SU(3) electrons at fillings 1/2, 2/3 and 5/2 of the lowest Landau level, in an inversion layer

Electrons with three degenerate flavours on the infinite plane are confined to the lowest Landau level, with ν particles per flux quantum. Lengths are in magnetic lengths ℓ, and energies in e²/ℓ. The Coulomb law is averaged over a frozen Fang–Howard profile of density ∝ z² exp(−z/0.2). The pair potential v(r) has the transform v̂(k) = (2π/k)(8 + 1.8k + 0.12k²)/(8(1 + 0.2k)³). We bound ε, the least interaction energy per particle less the uniform mean field, over all flavour states, in this projected model.

Bounds are rounded outwards: lower ones and their terms down, and upper ones (the trial states' energies) up. Gaps and percentages come from the printed numbers.

The guiding centres Rⱼ have a structure factor s = ⟨|Σⱼ exp(ik·Rⱼ)|²⟩/N ≥ 0, averaged over angles and without the mean density's peak. Write x = k² and [f] = ∫s f exp(−x/2) dx. A particle has on average aₘ = 2ν − 2(−1)ᵐ + [Lₘ] ≥ 0 partners of relative angular momentum m, with Laguerre's Lₘ(x). Swapping a pair's flavours gives −(−1)ᵐ, so the SU(3) generators' structure factor, also nonnegative, has moments [Lₘ]′ = 16/3 − (4/3)aₘ for even m and −16/3 + (2/3)aₘ for odd m. Pairs of holes can't be negative in number either, so aₘ ≥ 16 − 24/ν for odd m and 8 − 12/ν for even m. With U = v̂/(4π), ε = ε₀ + [U]/2, where ε₀ = −½∫U exp(−x/2) dx = −0.49104, rounded down. Since s ≥ 0, any W ≤ U has [W] ≤ [U], and any Y ≥ 0 has [Y] ≥ 0. A certificate is a W whose moment the constraints bound from below. Interval arithmetic proves each inequality for all x > 0.

ν = 1/2.
W = 0.214L₀ + 0.026L₁ = 0.24 − 0.026x ≤ U

x | 0.5 | 1 | 2 | 4 | 7 | 10 | 15
U | 0.5547 | 0.3588 | 0.2258 | 0.1376 | 0.0899 | 0.0677 | 0.0484
W | 0.2270 | 0.2140 | 0.1880 | 0.1360 | 0.0580 | −0.0200 | −0.1500

So [W] = 0.376 − 0.48ν + 0.214a₀ + 0.026a₁, and ε ≥ −0.4911 + 0.0680 = −0.4231.

ν = 2/3.
W = 0.166L₀ + 0.013L₁ = 0.179 − 0.013x ≤ U

x | 0.5 | 1 | 2 | 4 | 6 | 10 | 15
U | 0.5547 | 0.3588 | 0.2258 | 0.1376 | 0.1013 | 0.0677 | 0.0484
W | 0.1725 | 0.1660 | 0.1530 | 0.1270 | 0.1010 | 0.0490 | −0.0160

So [W] = 0.306 − 0.358ν + 0.166a₀ + 0.013a₁, and ε ≥ −0.4911 + 0.0336 = −0.4575.

ν = 5/2. Use the first certificate again.

So [W] = 0.0272 + 0.214(a₀ − 16/5) + 0.026(a₁ − 32/5), and ε ≥ −0.49104 + 0.01360 = −0.47744.

Upper bounds come from Hartree–Fock states with full flavours and one partly filled. Uniform occupation f of a flavour gives its particles fε₀.

State | ν = 1/2 | ν = 2/3 | ν = 5/2
uniform occupation | −0.245 | −0.327 | −0.4419
stripes | −0.360 (period 4.1) | −0.400 (period 4.4) | −0.4649 (period 4.1)
triangular Wigner crystal | −0.370 | −0.413 (of holes) | −0.4668
triangular crystal of 2-particle bubbles | −0.363 | −0.397 (of holes) | −0.4655

Optimized lower bounds follow, first from the pair constraints up to a given m, and last with one group of them left out.

Constraints | ν = 1/2 | ν = 2/3 | ν = 5/2 | Time
s ≥ 0 alone | −0.492 | −0.492 | −0.4911 | –
m ≤ 1 | −0.423 | −0.458 | −0.4773 | 0.05 s
m ≤ 3 | −0.423 | −0.458 | −0.4773 | 0.06 s
m ≤ 5 | −0.423 | −0.457 | −0.4773 | 0.08 s
m ≤ 7 | −0.423 | −0.457 | −0.4773 | 0.1 s
m ≤ 11 | −0.422 | −0.457 | −0.4772 | 0.2 s
m ≤ 15 | −0.422 | −0.457 | −0.4772 | 0.2 s
m ≤ 19 | −0.422 | −0.457 | −0.4772 | 0.3 s
m ≤ 19 without aₘ ≥ 0 | −0.492 | −0.492 | −0.4772 | –
m ≤ 19 without the flavour channel | −0.422 | −0.457 | −0.4772 | –
m ≤ 19 without hole pairs | – | – | −0.4911 | –

With gaps relative to the best trial energy:
At ν = 1/2, −0.422 ≤ ε ≤ −0.370 (14%); at maximal polarization, the pair constraints of the one partly filled flavour give ε ≥ −0.419.
At ν = 2/3, −0.457 ≤ ε ≤ −0.413 (11%); at maximal polarization, the pair constraints of the one partly filled flavour give ε ≥ −0.430.
At ν = 5/2, −0.4772 ≤ ε ≤ −0.4668 (2.2%); at maximal polarization, the pair constraints of the one partly filled flavour give ε ≥ −0.4766.

The first amplitudes at the relaxations' optima are uncertified, and 0 means under 0.0005.

m | 0 | 1 | 2 | 3 | 4 | 5 | 6 | 7
pseudopotential Vₘ | 0.739 | 0.428 | 0.327 | 0.274 | 0.240 | 0.217 | 0.199 | 0.185
ν = 1/2: aₘ with pair constraints | 0 | 0 | 0.19 | 4.69 | 1.06 | 0 | 0 | 0
in the best trial state | 0 | 1.18 | 0 | 2.57 | 0 | 1.99 | 0 | 1.50
ν = 2/3: aₘ with pair constraints | 0 | 0 | 4.59 | 1.18 | 0 | 0 | 0 | 3.36
in the best trial state | 0 | 2.14 | 0 | 2.70 | 0 | 3.04 | 0 | 2.76
ν = 5/2: aₘ with pair constraints | 3.20 | 6.40 | 3.24 | 7.34 | 3.41 | 6.40 | 3.20 | 6.40